Raising a lower bound a few operators at a time: 8 electrons in 7 orbitals of cyanic acid with its C–N bond stretched to 1.95 Å

Cyanic acid (CHNO, SMILES OC#N), with its C–N bond stretched from 1.14 to 1.95 Å. It lies in the xy plane. Bond lengths in Å: O–C 1.28. We keep 8 electrons in 7 localized RHF/def2-SVP orbitals, and freeze the other 14. Filled in the mean field: 1 = πz(O–C), 2 = σ(C–N), 3 = pz(N), 4 = π(C–N). Empty: 5 = π*(C–N), 6 = πz*(O–C), 7 = σ*(C–N).

Let a_p and b_p remove an up and a down electron from orbital p, and E_pq = a_p†a_q + b_p†b_q. Then H = Σ h_pq E_pq + ½ Σ (pq|rs) (E_pq E_rs − δ_qr E_ps) is defined by these rounded integrals, with h_pq = h_qp and (pq|rs) = (qp|rs) = (rs|pq). Any others are set to zero. That can drop small repulsion integrals. With that and the rounding, this H is only a model of the active space. Energies are in millihartree.
h11 = −2845, h22 = −3336, h33 = −2887, h44 = −2864, h55 = −2903, h66 = −2851, h77 = −2989, h13 = −29, h16 = 145, h24 = −6, h25 = −9, h27 = 14, h36 = 2, h45 = 6, h47 = 7, h57 = −1
(11|11) = 693, (11|22) = 315, (11|33) = 177, (11|44) = 252, (11|55) = 305, (11|66) = 436, (11|77) = 198, (22|22) = 607, (22|33) = 339, (22|44) = 415, (22|55) = 449, (22|66) = 516, (22|77) = 407, (33|33) = 641, (33|44) = 427, (33|55) = 419, (33|66) = 275, (33|77) = 602, (44|44) = 421, (44|55) = 433, (44|66) = 362, (44|77) = 459, (55|55) = 467, (55|66) = 415, (55|77) = 459, (66|66) = 563, (66|77) = 317, (77|77) = 700
(12|12) = 8, (13|13) = 2, (14|14) = 2, (15|15) = 4, (16|16) = 87, (23|23) = 10, (24|24) = 49, (25|25) = 49, (26|26) = 80, (27|27) = 72, (34|34) = 18, (35|35) = 16, (36|36) = 30, (37|37) = 33, (45|45) = 176, (46|46) = 12, (47|47) = 21, (56|56) = 17, (57|57) = 24, (67|67) = 13
(11|13) = −9, (11|16) = 123, (11|24) = −3, (11|27) = 49, (11|36) = −41, (11|45) = 94, (11|57) = 3, (22|13) = 13, (22|16) = −77, (22|24) = −3, (22|25) = 4, (22|27) = 82, (22|36) = −36, (22|45) = 98, (22|57) = 5, (33|13) = −6, (33|16) = −30, (33|24) = 7, (33|27) = −89, (33|36) = 84, (33|45) = −161, (33|47) = −4, (33|57) = −4, (44|13) = 3, (44|16) = −42, (44|24) = 2, (44|27) = −9, (44|36) = 18, (44|45) = −37, (44|47) = −3, (55|13) = 3, (55|16) = −42, (55|24) = 2, (55|25) = 3, (55|27) = 10, (55|36) = 10, (55|45) = −4, (55|57) = 2, (66|13) = 11, (66|16) = −50, (66|24) = −4, (66|25) = 3, (66|27) = 88, (66|36) = −51, (66|45) = 121, (66|57) = 6, (77|13) = −3, (77|16) = −39, (77|24) = 7, (77|25) = 2, (77|27) = −96, (77|36) = 68, (77|45) = −148, (77|47) = −5, (77|57) = −4
(12|17) = 3, (12|23) = 6, (12|26) = −24, (12|67) = −9, (13|16) = −11, (13|27) = 6, (13|36) = −4, (13|45) = 9, (14|15) = 2, (14|46) = −4, (14|56) = −5, (15|46) = −4, (15|56) = −5, (16|27) = −17, (16|36) = 6, (16|45) = −17, (17|23) = 2, (17|26) = −8, (17|67) = −3, (23|26) = −20, (23|37) = −11, (23|67) = −9, (24|25) = 44, (24|27) = −3, (24|36) = 2, (24|45) = −6, (24|47) = 5, (24|57) = 24, (25|27) = 2, (25|47) = 17, (25|57) = 15, (26|37) = −3, (26|46) = −2, (26|67) = 29, (27|36) = −37, (27|45) = 93, (27|47) = 3, (27|57) = 4, (34|35) = −15, (34|56) = −7, (35|46) = −5, (36|45) = −60, (36|57) = −2, (37|67) = 6, (45|47) = 3, (45|57) = 6, (46|56) = 12, (47|57) = −11

E₀ is the lowest energy of this finite-basis H for 8 electrons with total spin 0. ⟨H⟩ is linear in the moments γ_pq = ⟨E_pq⟩ and Γ(pq|rs) = ⟨E_pq E_rs⟩ − δ_qr γ_ps, the spin-free one- and two-electron reduced density matrices (RDMs). As H is real, we can take the state to be real, with γ_pq = γ_qp and Γ(pq|rs) = Γ(rs|pq) = Γ(qp|sr). Minimizing ⟨H⟩ over all values of the moments that meet a chosen set of necessary conditions is a semidefinite program, and gives a lower bound (the variational 2-RDM method, or bootstrap).

Our operators are the excitations E_pq, the triplet excitations M_pq = √6 b_p†a_q, the singlet pairs S_pq = b_q a_p + b_p a_q, the triplet pairs T_pq = √6 a_q a_p, the hole pairs S† and T†, and c_p = √2 a_p and c†. The square roots only clear fractions. Averaging a state over all directions of its spin leaves γ and Γ unchanged, so we always do so, for trial states too. Then γ and Γ determine the averages of our operators' products. Normal ordering gives
⟨E_pq†E_rs⟩ = δ_pr γ_qs + Γ(qp|rs)
⟨M_pq†M_rs⟩ = 3δ_pr γ_qs − Γ(qp|rs) − 2Γ(qs|rp)
⟨S_pq†S_rs⟩ = Γ(pr|qs) + Γ(ps|qr)
For holes, add 2δ_pq w_rs + 2δ_rs w_pq − δ_ps w_rq − δ_rq w_ps to each Γ(pq|rs), where w = δ − γ.

The N-representability conditions that we impose are:
- Sum rules, two for the number of electrons and one for the total spin: Σ γ_pp = 8, Σ_r Γ(pq|rr) = 7γ_pq and Σ_r Γ(pr|rq) = −2γ_pq.
- Box bounds: 0 ≤ γ_pp ≤ 2, 0 ≤ Γ(pp|qq) ≤ 4, and any other γ is within ±1 and Γ within ±2.
- ⟨A†A⟩ ≥ 0 for each single operator A above.
- The square O†O has ⟨O†O⟩ ≥ 0 for every real combination O of the operators in a chosen basis, so that their moment matrix ⟨A†B⟩ is positive semidefinite. It has a block for each type of operator, and the constant 1 counts as type E. Complete blocks give the P (S, T), Q (S†, T†) and G (E, M) conditions.

This H is small enough to diagonalize, so we do that first. To make a trial state, we take the main kets of the exact lowest state, and optimize and round their amplitudes. This trial state, which we don't normalize, gives an upper bound. In its kets, pq creates the singlet pair a_p†b_q† + a_q†b_p†, and pp creates a_p†b_p†.
ψ = 50|11 22 33 44⟩ − 17|11 22 33 55⟩ − 16|11 22 36 44⟩ + 9|11 27 36 44⟩ − 6|11 27 33 44⟩ + 5|11 22 36 45⟩ − 5|11 22 44 77⟩ − 5|11 27 36 55⟩ − 4|11 22 34 56⟩ + 4|11 26 37 44⟩ − 3|11 22 44 66⟩ + 3|11 24 33 57⟩ − 3|11 33 44 66⟩ − 3|11 33 44 77⟩ − 3|22 33 44 66⟩ + 2|11 22 55 77⟩ − 2|11 24 36 57⟩ − 2|11 26 37 55⟩ + 2|11 27 33 55⟩ + 2|11 27 34 56⟩ − 2|11 33 44 55⟩ + |11 22 55 66⟩ − |11 27 33 45⟩ + |11 27 45 66⟩ − |11 27 55 66⟩ + |11 33 55 77⟩ + |11 36 44 55⟩ + |11 36 44 77⟩ − |11 36 45 77⟩
Its energy is U ≈ −14136.099, and its correlation energy, counted from its first ket, is 156. The orbitals hold 2.00, 1.86, 1.70, 1.73, 0.27, 0.29 and 0.14 electrons, each rounded separately. By the gap we mean U minus the lower bound, and by a gain or loss a rise or fall of the lower bound. We also solve with complete blocks beforehand, and use that bound and E₀ to judge our progress and decide when to stop.

We start with the operators that come nearest to annihilating ψ, those whose ⟨A†A⟩ in ψ is under 0.1 times its average over all states with this number and spin:
Block E: E12, E13, E14, E15, E16, E17, E25, E26, E35, E37, E46, E47, E77
Block M: M11, M12, M13, M14, M15, M16, M17, M25, M27, M36, M47
Block S: S37, S57, S66, S77
Block S†: S11†, S12†, S13†, S14†, S15†, S16†, S17†, S22†, S26†, S33†
Block T: T27, T36, T45, T56, T57, T67
Block T†: T12†, T13†, T14†, T15†, T16†, T17†, T23†, T24†, T27†, T45†
Block c†: c1†
The bound is then −25023.

At each step we look for single operators or small groups that would rule out the current minimizer, and shortlist them, mainly by cheap estimates that use ψ. We try each candidate by solving again, and keep the one that raises the bound most per operator. Those that we show or work through are picked afterwards: the winner, and a sample that favours large gains and violations. Choices are made before rounding, and ties or very near ties are broken arbitrarily. Gains, losses and computed bounds follow from the rounded gaps, so a very small gain or loss shows as zero. Moments, matrix entries, weights and other diagnostics are each rounded from unrounded values, so they can disagree in the last digits, or show as zero when small. Numbers are computed in floating point unless they are called proved. Proved bounds are rounded outwards, and the windows between them come from the printed numbers, as do percentages. By the minimizer we mean the optimal moments, taken near their analytic centre if they aren't unique.

In tables, O combines the new operators, and perhaps some already in the basis, so that its square has a negative average at the minimizer.

Steps 1 to 11, showing only what we keep:
step | gap | add | O | ⟨O†O⟩ | in ψ | gain
1 | 10887 | E22, E45, E54, E72 | E45 + 0.9 E47 + 0.9 E54 + 0.9 E72 + 0.7 E22 | −30 | 3.2 | 2802
2 | 8085 | E33 | E33 − 0.9 E25 − 0.8 E47 | −5.5 | 3.2 | 1022
3 | 7063 | E63 | E63 − 0.7 E45 − 0.7 E54 | −5.3 | 2.1 | 1256
4 | 5807 | E66 | E66 − 0.8 E63 − 0.7 E77 | −4.9 | 2.0 | 1250
5 | 4557 | E27 | E27 + 0.9 E47 | −3.1 | 0.23 | 739
6 | 3818 | E24 | E24 + 0.8 E25 + 0.6 E47 | −6.5 | 0.07 | 405
7 | 3413 | S66† | S66† + 0.8 S11† + 0.8 S22† | −12 | 2.4 | 357
8 | 3056 | E52 | E52 + 0.9 E24 + 0.8 E25 | −5.7 | 1.6 | 314
9 | 2742 | E75 | E75 + 0.7 E24 − 0.7 E47 | −5.4 | 0.16 | 354
10 | 2388 | E11 | E11 + 0.8 E27 + 0.7 E72 | −4.5 | 3.3 | 248
11 | 2140 | E36 | E36 + 0.7 E24 + 0.5 E33 | −4.8 | 0.47 | 326

The dual solution is a certificate: it writes ⟨H⟩ as the bound plus nonnegative terms, such as weighted squares. A term's slack is its value in ψ, so the slacks add up to the gap and show where the bound, or ψ, falls short. In a tight certificate, an operator's square can therefore have a large weight only if the operator nearly annihilates ψ. A certificate's split into squares isn't unique, so squares that we quote in different places can come from different splits.

Step 12. The gap is 1814. We try 31 candidates, and show 11.
Slack in each block or other part of the certificate, leaving out any that rounds to zero: box bounds 1602, single operators 33, E 141, M 2, S 1, S† 30, T 3, T† 2.
Terms with most slack, taking at most one from each block: 57(2 − Γ(44|45)) has 119; 58(2 + Γ(26|76)) has 117.
(a) The minimizer has Γ(27|44) = 2 (−0.49 in ψ; coefficient −18 in ⟨H⟩, counting every term with this moment). For A = E27, B = E44 and C = E22,
⟨A†A⟩ = γ77 + Γ(27|72) = 0.52
⟨A†B⟩ = Γ(27|44) = 2, ⟨B†B⟩ = γ44 + Γ(44|44) = 2.63
⟨A†C⟩ = γ27 + Γ(22|27) = −0.81, ⟨B†C⟩ = Γ(22|44) = 2.85, ⟨C†C⟩ = γ22 + Γ(22|22) = 3.20
So O = A − 0.9B + 0.7C has ⟨O†O⟩ = −4.1, against 0.71 in ψ.
Adding E44 would constrain Γ(44|45), Γ(27|44) and Γ(36|44), whose box-bound terms have slack 119 + 42 + 19 = 180. It gains 272.
(b) The minimizer has Γ(26|76) = −2 (0.01 in ψ; coefficient 58 in ⟨H⟩), Γ(22|77) = 0.38, Γ(27|72) = 0.05 and Γ(66|66) = 0.40. For O = S27 + S66,
⟨O†O⟩ = [Γ(22|77) + Γ(27|72)] + 2Γ(66|66) + 4Γ(26|76) = 0.43 + 0.80 − 8.00 = −6.77, against 0.28 in ψ.
Adding S27 would constrain Γ(26|76), whose box-bound term has slack 117. It gains 96.
(c) The minimizer has Γ(14|14) = −2 (0.00 in ψ; coefficient 2 in ⟨H⟩), γ11 = 1.82, γ44 = 1.54, Γ(11|11) = 1.66 and Γ(44|44) = 1.08. For O = S11† + S44†,
⟨O†O⟩ = [4 − 4γ11 + 2Γ(11|11)] + [4 − 4γ44 + 2Γ(44|44)] + 4Γ(14|14) = 0.04 + 0.00 − 8.00 = −7.96, against 0.38 in ψ.
Adding S44† would constrain Γ(24|24), Γ(34|34), Γ(46|46) and Γ(14|14), whose box-bound terms have slack 99 + 36 + 24 + 4 = 163. It gains 160.
Gains from other candidates: E23 → 120; E32 → 149; E42 → 134; M42 → 107; M45 → 58; M66 → 83; S27† → 182; S36† → 140.
We keep E44, which counts the electrons in π(C–N). To see why E44 and E11 go together, note that E44|11 22 33 44⟩ = E11|11 22 33 44⟩. So this ket of ψ is annihilated by E44 − E11. Its square averages to 0.46 in ψ, against 3.4 for E44 alone. The new certificate has E44 in the square of E45 − 0.84 E77 + 0.8 E11 − 0.67 E44 + 0.58 E54 + …, with weight 31, and its cross terms with E44 supply −66 of the coefficient −74 of Γ(44|45) in ⟨H⟩.

Step 13. The gap is 1542. We try 31 candidates, and show 13.
(a) The minimizer has Γ(34|35) = 2 (0.00 in ψ; coefficient −30 in ⟨H⟩), γ33 = 1.63, γ44 = 1.69, γ55 = 0.38, Γ(33|33) = 1.30, Γ(44|55) = 0.41 and Γ(45|54) = 0.10. For O = S33† − S45†,
⟨O†O⟩ = [4 − 4γ33 + 2Γ(33|33)] + [2 − γ44 − γ55 + Γ(44|55) + Γ(45|54)] − 4Γ(34|35) = 0.08 + 0.44 − 8.00 = −7.48, against 0.15 in ψ.
Adding S45† would constrain Γ(34|35), Γ(46|56) and Γ(14|15), whose box-bound terms have slack 60 + 48 + 8 = 116. It gains 131.
(b) The minimizer has Γ(57|57) = −2 (0.00 in ψ; coefficient 24 in ⟨H⟩), Γ(15|65) = 2 (0.00 in ψ; coefficient −10 in ⟨H⟩), Γ(17|67) = 2 (0.00 in ψ; coefficient −6 in ⟨H⟩), Γ(11|66) = 0.48, Γ(16|61) = −0.22, Γ(55|55) = 0 and Γ(77|77) = 0.12. For O = S16 − S55 − S77,
⟨O†O⟩ = [Γ(11|66) + Γ(16|61)] + 2Γ(55|55) + 2Γ(77|77) − 4Γ(15|65) − 4Γ(17|67) + 4Γ(57|57) = 0.26 + 0.00 + 0.24 − 8.00 − 8.00 − 8.00 = −23.50, against 0.7 in ψ.
Adding S16 and S55 would constrain Γ(57|57), Γ(56|56), Γ(15|65) and Γ(17|67), whose box-bound terms have slack 48 + 34 + 20 + 12 = 114. They gain 113, and separately they gain 12 and 82.
Gains from other candidates: E42 → 122; E57 → 72; M23 → 7; M41 → 11; M66 → 82; S27 → 101; S45 → 41; S23† → 79; S27† → 157; S44† → 159; S44†, S55† and S77† → 387.
We keep S44†, which puts a singlet pair into π(C–N). The new certificate has S44† in the square of S22† + 0.96 S44† + 0.37 S33† + 0.24 S66† + …, with weight 13, and its cross terms with S44† supply all of the coefficient 49 of Γ(24|24) in ⟨H⟩.

Step 14. The gap is 1383. We try 29 candidates, and show 10.
The off-diagonal moments that lower the minimizer's energy most, relative to ψ, are Γ(26|76) = −2 (0.01 in ψ; coefficient 58 in ⟨H⟩), Γ(26|67) = −2 (0.00 in ψ; coefficient 58 in ⟨H⟩) and Γ(23|26) = 2 (−0.03 in ψ; coefficient −40 in ⟨H⟩).
The minimizer has Γ(37|37) = −2 (−0.14 in ψ; coefficient 33 in ⟨H⟩), Γ(33|33) = 1.28 and Γ(77|77) = 0.10. For O = S77 + 0.7 S33,
⟨O†O⟩ = 2Γ(77|77) + 0.98Γ(33|33) + 2.8Γ(37|37) = 0.20 + 1.25 − 5.60 = −4.15, against 1.1 in ψ.
Adding S33 would constrain Γ(37|37), whose box-bound term has slack 61. It gains 52.
Other candidates:
add | O | ⟨O†O⟩ | in ψ | gain
E32 | E26 − E32 | −3.9 | 0.38 | 149
E57 | E57 + E75 | −3.5 | 0.40 | 72
M66 | M27 − M66 | −7.3 | 0.68 | 79
S27 | S27 + S66 | −7.2 | 0.28 | 99
S23† | S23† − S26† | −3.8 | 0.05 | 79
S27† | S27† + 0.7 S11† − 0.7 S33† | −11 | 0.3 | 167
S36† | S11† − 0.9 S36† | −6.6 | 0.50 | 134
S55† | S55† − 0.9 S16† + 0.9 S33† | −12 | 3.3 | 80
S55†, S77† | S16† − 0.8 S55† − 0.8 S77† | −15 | 4.3 | 228
We keep S27†, which puts a singlet pair into σ(C–N) and σ*(C–N).

Step 15. The gap is 1216. We try 29 candidates, and show 13.
Slack by part: box bounds 1019, single operators 19, E 117, M 3, S 1, S† 53, T 2, T† 2.
Terms with most slack: 48(2 + Γ(26|67)) has 96; 46(2 + Γ(46|65)) has 91.
(a) The minimizer has Γ(57|57) = −2 (0.00 in ψ; coefficient 24 in ⟨H⟩), Γ(15|65) = 2 (0.00 in ψ; coefficient −10 in ⟨H⟩), Γ(17|67) = 2 (0.00 in ψ; coefficient −6 in ⟨H⟩), Γ(11|66) = 0.53, Γ(16|61) = −0.25, Γ(55|55) = 0 and Γ(77|77) = 0.09. For O = S16 − S55 − S77,
⟨O†O⟩ = [Γ(11|66) + Γ(16|61)] + 2Γ(55|55) + 2Γ(77|77) − 4Γ(15|65) − 4Γ(17|67) + 4Γ(57|57) = 0.28 + 0.00 + 0.18 − 8.00 − 8.00 − 8.00 = −23.54, against 0.7 in ψ.
Adding S16 and S55 would constrain Γ(57|57), Γ(56|56), Γ(15|65) and Γ(17|67), whose box-bound terms have slack 48 + 34 + 20 + 12 = 114. They gain 110, and separately they gain 11 and 79.
(b) The minimizer has Γ(15|65) = 2 (0.00 in ψ; coefficient −10 in ⟨H⟩) and Γ(35|35) = −2 (0.00 in ψ; coefficient 16 in ⟨H⟩). For A = S55†, B = S16† and C = S33†,
⟨A†A⟩ = 4 − 4γ55 + 2Γ(55|55) = 2.38
⟨A†B⟩ = 2Γ(15|65) = 4, ⟨B†B⟩ = 2 − γ11 − γ66 + Γ(11|66) + Γ(16|61) = 0.03
⟨A†C⟩ = 2Γ(35|35) = −4, ⟨B†C⟩ = 2Γ(13|63) = −0.03, ⟨C†C⟩ = 4 − 4γ33 + 2Γ(33|33) = 0.13
So O = A − 0.9B + 0.9C has ⟨O†O⟩ = −12, against 3.3 in ψ.
Adding S55† would constrain Γ(56|56), Γ(35|35), Γ(15|65) and Γ(15|15), whose box-bound terms have slack 34 + 32 + 20 + 8 = 94. It gains 87.
(c) The minimizer has Γ(23|26) = 2 (−0.03 in ψ; coefficient −40 in ⟨H⟩), γ22 = 1.65, γ66 = 0.38, Γ(23|32) = −1.63 and Γ(26|62) = −0.38. For O = E26 − E32,
⟨O†O⟩ = [γ66 + Γ(26|62)] + [γ22 + Γ(23|32)] − 2Γ(23|26) = 0.00 + 0.02 − 4.00 = −3.98, against 0.38 in ψ.
Adding E32 would constrain Γ(23|26), Γ(23|37) and Γ(17|23), whose box-bound terms have slack 81 + 56 + 8 = 145. It gains 147.
Gains from other candidates: E31 → 48; M31 → 52; M41 → 7; M45 → 50; M61 → 70; M66 → 97; S55 → 79; S36† → 137; S55† and S77† → 242; S77† → 124.
We keep E32, which moves an electron from σ(C–N) to pz(N).

Step 16. The gap is 1069. We try 30 candidates, and show 10.
(a) The minimizer has Γ(13|16) = 2 (−0.02 in ψ; coefficient −22 in ⟨H⟩), γ11 = 1.84, γ66 = 0.34, Γ(11|33) = 2.88, Γ(11|66) = 0.42, Γ(13|31) = −1.33 and Γ(16|61) = −0.18. For O = M16 + 0.9 M31,
⟨O†O⟩ = [3γ66 − 2Γ(11|66) − Γ(16|61)] + 0.81[3γ11 − 2Γ(11|33) − Γ(13|31)] − 5.4Γ(13|16) = 0.36 + 0.88 − 10.80 = −9.56, against 0.9 in ψ.
Adding M31 would constrain Γ(13|16), whose box-bound term has slack 45. It gains 43.
(b) The minimizer has Γ(46|56) = −2 (0.00 in ψ; coefficient 24 in ⟨H⟩), Γ(44|55) = 0.38, Γ(45|54) = −0.01 and Γ(66|66) = 0.20. For O = S45 + S66,
⟨O†O⟩ = [Γ(44|55) + Γ(45|54)] + 2Γ(66|66) + 4Γ(46|56) = 0.37 + 0.40 − 8.00 = −7.23, against 0.15 in ψ.
Adding S45 would constrain Γ(46|56), whose box-bound term has slack 48. It gains 42.
(c) The minimizer has Γ(15|65) = 2 (0.00 in ψ; coefficient −10 in ⟨H⟩), γ55 = 0.47, Γ(15|51) = −0.33 and Γ(56|65) = −0.34. For O = E15 − E56,
⟨O†O⟩ = [γ55 + Γ(15|51)] + [γ66 + Γ(56|65)] − 2Γ(15|65) = 0.14 + 0.00 − 4.00 = −3.86, against 0.29 in ψ.
Adding E56 would constrain Γ(46|65) and Γ(15|65), whose box-bound terms have slack 91 + 20 = 111. It gains 104.
Gains from other candidates: E23 → 63; E65 → 66; E74 → 109; S55 → 81; S77† → 126; S45† → 126; S55† → 91.
We keep S77†, which puts a singlet pair into σ*(C–N).

Step 17. The gap is 943. We try 31 candidates, and show 9.
(a) The minimizer has Γ(15|65) = 2 (0.00 in ψ; coefficient −10 in ⟨H⟩), γ55 = 0.41, γ66 = 0.31, Γ(15|51) = −0.34 and Γ(56|65) = −0.30. For O = E15 − E56,
⟨O†O⟩ = [γ55 + Γ(15|51)] + [γ66 + Γ(56|65)] − 2Γ(15|65) = 0.07 + 0.01 − 4.00 = −3.92, against 0.29 in ψ.
Adding E56 would constrain Γ(46|65) and Γ(15|65), whose box-bound terms have slack 91 + 20 = 111. It gains 101.
(b) The minimizer has Γ(13|16) = 2 (−0.02 in ψ; coefficient −22 in ⟨H⟩), γ11 = 1.92, Γ(11|33) = 3.00, Γ(11|66) = 0.47, Γ(13|31) = −1.41 and Γ(16|61) = −0.22. For O = M16 + 0.9 M31,
⟨O†O⟩ = [3γ66 − 2Γ(11|66) − Γ(16|61)] + 0.81[3γ11 − 2Γ(11|33) − Γ(13|31)] − 5.4Γ(13|16) = 0.21 + 0.95 − 10.80 = −9.64, against 0.9 in ψ.
Adding M31 would constrain Γ(13|16), whose box-bound term has slack 45. It gains 44.
(c) The minimizer has Γ(15|15) = −2 (0.00 in ψ; coefficient 4 in ⟨H⟩) and Γ(15|65) = 2 (0.00 in ψ; coefficient −10 in ⟨H⟩). For A = S55†, B = S11† and C = S16†,
⟨A†A⟩ = 4 − 4γ55 + 2Γ(55|55) = 2.36
⟨A†B⟩ = 2Γ(15|15) = −4, ⟨B†B⟩ = 4 − 4γ11 + 2Γ(11|11) = 0.10
⟨A†C⟩ = 2Γ(15|65) = 4, ⟨B†C⟩ = −2γ16 + 2Γ(11|16) = −0.02, ⟨C†C⟩ = 2 − γ11 − γ66 + Γ(11|66) + Γ(16|61) = 0.02
So O = A + 0.9B − 0.9C has ⟨O†O⟩ = −12, against 3.3 in ψ.
Adding S55† would constrain Γ(57|57), Γ(56|56), Γ(35|35), Γ(15|65) and Γ(15|15), whose box-bound terms have slack 48 + 34 + 32 + 20 + 8 = 142. It gains 123.
Gains from other candidates: E51 and E65 → 116; E56 and E65 → 203; E76 → 113; S55 → 81; S36† → 78; S45† → 126.
We keep S45†, which puts a singlet pair into π(C–N) and π*(C–N).

Step 18. The gap is 817. We try 30 candidates, and show 9.
Terms with most slack: 46(2 + Γ(46|65)) has 91; 36(2 + Γ(26|67)) has 73.
Off the diagonal, the energy is lowered most by Γ(26|67) = −2 (0.00 in ψ; coefficient 58 in ⟨H⟩), Γ(45|45) = −0.93 (−0.50 in ψ; coefficient 176 in ⟨H⟩), Γ(33|45) = 0.12 (−0.09 in ψ; coefficient −322 in ⟨H⟩) and Γ(27|45) = −0.54 (−0.19 in ψ; coefficient 186 in ⟨H⟩).
add | O | ⟨O†O⟩ | in ψ | gain
E71 | E26 − 0.7 E71 | −1.9 | 0.92 | 30
E76 | E26 + E76 | −3.9 | 0.33 | 120
M31 | M16 + 0.9 M31 | −10 | 0.9 | 44
S23, S26, S67 | S67 + 0.9 S26 − 0.8 S23 | −9.4 | 1.1 | 169
S36 | S77 + 0.9 S36 | −6.7 | 0.59 | 23
S55 | S55 + S77 | −7.9 | 0.43 | 81
S23† | S23† − S26† | −3.8 | 0.05 | 70
S36† | S11† − 0.9 S36† | −6.6 | 0.50 | 84
S55† | S55† + 0.9 S11† − 0.9 S16† | −12 | 3.3 | 142
We keep S55†, which puts a singlet pair into π*(C–N).

Step 19. The gap is 675. We try 29 candidates, and show 11.
Slack by part: box bounds 494, single operators 17, E 82, M 1, S 1, S† 77, T 2, T† 1.
(a) The minimizer has Γ(26|67) = −2 (0.00 in ψ; coefficient 58 in ⟨H⟩) and Γ(26|37) = 2 (−0.04 in ψ; coefficient −6 in ⟨H⟩). For A = S67, B = S26 and C = S23,
⟨A†A⟩ = Γ(66|77) + Γ(67|76) = 0
⟨A†B⟩ = Γ(26|67) + Γ(27|66) = −2.27, ⟨B†B⟩ = Γ(22|66) + Γ(26|62) = 0.12
⟨A†C⟩ = Γ(26|37) + Γ(27|36) = 2.54, ⟨B†C⟩ = Γ(22|36) + Γ(23|62) = 1.67, ⟨C†C⟩ = Γ(22|33) + Γ(23|32) = 1.30
So O = A + 0.9B − 0.8C has ⟨O†O⟩ = −10, against 1.1 in ψ.
Adding S23, S26 and S67 would constrain Γ(23|62), Γ(26|67), Γ(37|76) and Γ(26|37), whose box-bound terms have slack 63 + 41 + 24 + 12 = 140. They gain 163, and separately they gain 0, 0 and 23.
(b) The minimizer has Γ(17|26) = 2 (0.00 in ψ; coefficient −16 in ⟨H⟩), Γ(26|46) = 2 (0.00 in ψ; coefficient −4 in ⟨H⟩), γ22 = 1.70, γ66 = 0.40, γ77 = 0.34, Γ(17|64) = −0.04, Γ(17|71) = −0.30, Γ(26|62) = −0.36 and Γ(46|64) = −0.29. For O = E62 − 0.9 E17 − 0.9 E46,
⟨O†O⟩ = [γ22 + Γ(26|62)] + 0.81[γ77 + Γ(17|71)] + 0.81[γ66 + Γ(46|64)] − 1.8Γ(17|26) − 1.8Γ(26|46) + 1.62Γ(17|64) = 1.34 + 0.03 + 0.09 − 3.60 − 3.60 − 0.06 = −5.80, against 1.6 in ψ.
Adding E62 would constrain Γ(23|62), Γ(17|26), Γ(26|37) and Γ(26|46), whose box-bound terms have slack 63 + 32 + 12 + 8 = 115. It gains 122.
(c) The minimizer has Γ(15|56) = 2 (0.00 in ψ; coefficient −10 in ⟨H⟩), γ55 = 0.30, Γ(11|66) = 0.68, Γ(16|55) = −0.05, Γ(16|61) = −0.33 and Γ(55|55) = 0.19. For O = M16 + M55,
⟨O†O⟩ = [3γ66 − 2Γ(11|66) − Γ(16|61)] + [3γ55 − 3Γ(55|55)] − 2[2Γ(15|56) + Γ(16|55)] = 0.17 + 0.33 − 7.90 = −7.40, against 0.27 in ψ.
Adding M55 would constrain Γ(15|56), whose box-bound term has slack 4. It gains 5. The new minimizer satisfies this square mainly by moving Γ(15|56) from 2 to 0.18.
Gains from other candidates: E76 → 114; M31 → 43; M45 → 45; M54 → 39; M61 → 70; M66 → 95; S26 and S67 → 114; S67† → 95.
We keep E62, which moves an electron from σ(C–N) to πz*(O–C). The new certificate has E62 in the square of E26 − 0.72 E32 + 0.66 E62 − 0.36 E12 + …, with weight 42, and its cross terms with E62 supply all of the coefficient −40 of Γ(23|62) in ⟨H⟩.

Step 20. The gap is 553. We try 29 candidates, and show 11.
(a) The minimizer has Γ(13|16) = 2 (−0.02 in ψ; coefficient −22 in ⟨H⟩), γ11 = 1.94, γ33 = 1.48, γ66 = 0.45, Γ(11|11) = 1.91, Γ(33|66) = 0.43 and Γ(36|63) = 0.38. For O = S11† − 0.9 S36†,
⟨O†O⟩ = [4 − 4γ11 + 2Γ(11|11)] + 0.81[2 − γ33 − γ66 + Γ(33|66) + Γ(36|63)] − 3.6Γ(13|16) = 0.06 + 0.71 − 7.20 = −6.43, against 0.50 in ψ.
Adding S36† would constrain Γ(13|16) and Γ(37|67), whose box-bound terms have slack 45 + 24 = 69. It gains 73.
(b) The minimizer has Γ(17|76) = −2 (0.00 in ψ; coefficient −6 in ⟨H⟩), γ77 = 0.27, Γ(17|71) = −0.22 and Γ(67|76) = −0.27. For O = E17 + E67,
⟨O†O⟩ = [γ77 + Γ(17|71)] + [γ77 + Γ(67|76)] + 2Γ(17|76) = 0.05 + 0.00 − 4.00 = −3.95, against 0.17 in ψ.
Adding E67 would constrain Γ(26|67), Γ(37|76) and Γ(17|76), whose box-bound terms have slack 73 + 24 + 4 = 101. It gains 131.
(c) The minimizer has Γ(11|33) = 2.89, Γ(11|66) = 0.77, Γ(13|31) = −1.38 and Γ(16|61) = −0.38. For O = M16 + 0.9 M31,
⟨O†O⟩ = [3γ66 − 2Γ(11|66) − Γ(16|61)] + 0.81[3γ11 − 2Γ(11|33) − Γ(13|31)] − 5.4Γ(13|16) = 0.19 + 1.15 − 10.80 = −9.46, against 0.86 in ψ.
Adding M31 would constrain Γ(13|16), whose box-bound term has slack 45. It gains 43.
Gains from other candidates: E34 → 16; E42 → 73; E74 → 74; E76 → 123; M45, M63 and M77 → 100; M55 → 5; M77 → 28; S36 → 22.
We keep E67, which moves an electron from σ*(C–N) to πz*(O–C).

Steps 21 to 35, showing only what we keep:
step | gap | add | O | ⟨O†O⟩ | in ψ | gain
21 | 422 | E56 | E46 + E56 | −3.7 | 0.26 | 83
22 | 339 | S36† | S11† − 0.9 S36† | −6.6 | 0.50 | 85
23 | 253.5 | M54 | M36 + 0.6 M54 | −3.6 | 1.5 | 47.4
24 | 206.1 | M45 | M16 + M45 | −7.7 | 0.63 | 47.0
25 | 159.1 | E57 | E47 + 0.9 E57 | −2.0 | 0.24 | 23.9
26 | 135.2 | M33 | M27 + 0.8 M33 | −1.7 | 0.43 | 15.2
27 | 120.0 | E65 | E15 − E65 | −3.9 | 0.27 | 12.3
28 | 107.7 | M72 | M16 + 0.9 M36 + 0.4 M72 | −0.59 | 0.68 | 8.0
29 | 99.7 | 1 | E13 + 0.9 E66 + 0.6 E33 − 1.2 | −0.089 | 0.055 | 7.0
30 | 92.7 | S33 | S77 + 0.5 S33 | −0.64 | 0.48 | 4.6
31 | 88.1 | E34 | E14 + E34 − 0.9 E65 | −0.90 | 0.23 | 4.4
32 | 83.7 | E76 | E26 + 0.5 E76 | −0.30 | 0.090 | 3.7
33 | 80.0 | S23† | S23† − S26† | −1.1 | 0.05 | 5.1
34 | 74.9 | E64 | E65 − 0.7 E34 + 0.5 E64 | −0.33 | 0.15 | 3.3
35 | 71.6 | E42 | E47 + 0.9 E42 + 0.7 E57 | −0.15 | 0.14 | 3.7

With 38 operators added, the bound is −14204.0 and the gap is 67.9. We stop here to keep the program small.

If a square averages to −v at the minimizer, forcing it up to zero should raise the bound by about kv²/2, where k is its stiffness. A new operator often gains more than that, since it allows other squares too. One extra solve gives the stiffness of every square: 1/k = gᵀ(∇²Φ)⁻¹g, where g is the gradient of that average with respect to the independent moments, and Φ = −μ Σ log det is the interior-point solver's barrier, summed over the blocks and scalar inequalities, at the central path's point with μ = gap/200. These estimates can be a poor guide, so we leave them out at steps where box bounds account for much of the gap.

To judge what completing one block would gain, we can add up kv²/2 over the negative eigenvectors that it would have at the last minimizer:
block | lowest eigenvalue | Σ kv²/2 | gain
E | −0.40 | 0.6 | 15.6
M | −0.69 | 3.1 | 16.3
S | −0.59 | 2.8 | 17.8
S† | −0.47 | 2.0 | 11.0
T | −0.19 | 0.7 | 1.1
T† | −0.40 | 1.1 | 3.5
Completing every block, which gives all of P, Q and G, would leave a gap of 33.7. Adding the T1 and T2 conditions as well, ⟨O†O + OO†⟩ ≥ 0 for every cubic O, would leave 12.23.

To see which of the first 18 choices still matter, we take each out of the final basis in turn:
operators | gain when added | loss if removed now
E22, E45, E54, E72 | 2802 | 3596
E33 | 1022 | 903
E63 | 1256 | 86.6
E66 | 1250 | 684
E27 | 739 | 289
E24 | 405 | 89.9
S66† | 357 | 175.4
E52 | 314 | 12.4
E75 | 354 | 16.2
E11 | 248 | 70.1
E36 | 326 | 186.2
E44 | 272 | 124.2
S44† | 159 | 84.5
S27† | 167 | 66.7
E32 | 147 | 10.1
S77† | 126 | 47.8
S45† | 126 | 76.6
S55† | 142 | 52.0

The sum-of-squares certificate for the conditions that we chose, rounded to rational numbers and verified in exact arithmetic, proves E₀ ≥ −14204.1. These are some of its main squares:
weight | operator | slack
137 | E27 + 0.63 E45 − 0.61 E77 − 0.58 E33 + … | 8
77 | E24 + 0.71 E25 + 0.38 E75 + 0.2 + … | 3
76 | E26 − 0.44 E12 + 0.32 E62 + 0.31 E67 + … | 5
76 | E45 − 0.81 E33 − 0.67 E77 + 1.01 + … | 6
31 | E66 − 0.74 E36 + 0.69 E11 − 2.2 + … | 3
11 | S45† − 0.72 S33† − 0.69 S44† + 0.64 S27† + … | 6
Note that E24|11 24 33 57⟩ = 2 E75|11 22 33 55⟩ and E24|11 27 33 45⟩ = −E75|11 22 33 55⟩. In ψ, |11 24 33 57⟩, |11 27 33 45⟩ and |11 22 33 55⟩ have amplitudes 3, −1 and −17, so they cancel in E24 + 0.41 E75. Its square averages to 0.059 in ψ, against 0.13 for E24 alone.
Since E26 puts an electron into the nearly full σ(C–N), it nearly annihilates ψ, and its square averages to only 0.0087 there.

With the trial state, we have proved −14204.1 ≤ E₀ ≤ −14136.0, a window of 68.1, or 44% of ψ's correlation energy. Our earlier diagonalization gave E₀ ≈ −14143.1, so the lower bound is off by 61.0 and the upper by 7.1.